Onsager's bound for 38 line charges in a round harmonic trap

38 classical line charges (or point vortices) move in a plane: 15 of kind A (charge q = 2, stiffness s = 1), 15 of kind B (charge q = 1, stiffness s = 2) and 8 of kind C (charge q = 1, stiffness s = 8). A pair at distance r has the energy −qq′ ln r, and the trap gives each particle qsρ²/2, where ρ is its distance from the centre. A charge 10 of the same sign is fixed at the centre. Enclose the lowest energy E₀.

Bounds are rounded outwards (lower ones down, upper ones up). Percentage gaps come from the printed bounds.

Onsager's idea is to smear each charge over a disc of radius a. By Newton's theorem that can only lower the repulsions, and it adds the self-energy q²(1/8 − ½ ln a). The result is a charged fluid, whose energy is convex in its density, so it can't lie below the fluid's equilibrium.

The fluid. A layer that encloses the charge y balances at ρ² = y/s, and adds (y/2)(1 − ln(y/s)) per unit charge, whose integral is y²(3/8 − ¼ ln(y/s)). Stiffer kinds lie inside, with empty gaps between them.
kind | y | ρ | energy
C | 10 to 18 | 1.118 to 1.5 | 23.893
B | 18 to 33 | 3 to 4.062 | −298.365
A | 33 to 63 | 5.745 to 7.937 | −2079.101
The total is −2353.573.

Smearing also raises a particle's trap energy by (1/4)qsa². The two costs are least at a² = q/s, when the disc has the fluid's density, and then total q²(3/8 − ½ ln a). The table uses the unrounded a.
kind | a | cost each | cost in all
A | 1.4142 | 0.80685 | 12.103
B | 0.7071 | 0.54829 | 8.224
C | 0.3536 | 0.89486 | 7.159
Subtracting 27.486 gives E₀ ≥ −2381.06.

The best of 300 numerical descents gives −2381.06 ≤ E₀ ≤ −2379.55. Its particles lie at these ρ:
kind | fluid | crystal | 2a | median distance to the nearest particle of any kind
A | 5.74–7.94 | 15 at 6.86 | 2.83 | 2.85
B | 3.00–4.06 | 15 at 3.54 | 1.41 | 1.47
C | 1.12–1.50 | 8 at 1.30 | 0.71 | 0.99

No two discs overlap in it, so the whole gap is the smeared crystal's energy above the fluid's. Relative to Σq² = 83, the gap is 1.8%. Other shapes, each at its best size, do no better:
smearing | lower bound | gap
hollow rings | −2385.07 | 6.7%
Gaussian clouds | −2382.67 | 3.8%
discs of one radius, 0.818 | −2393.1 | 16%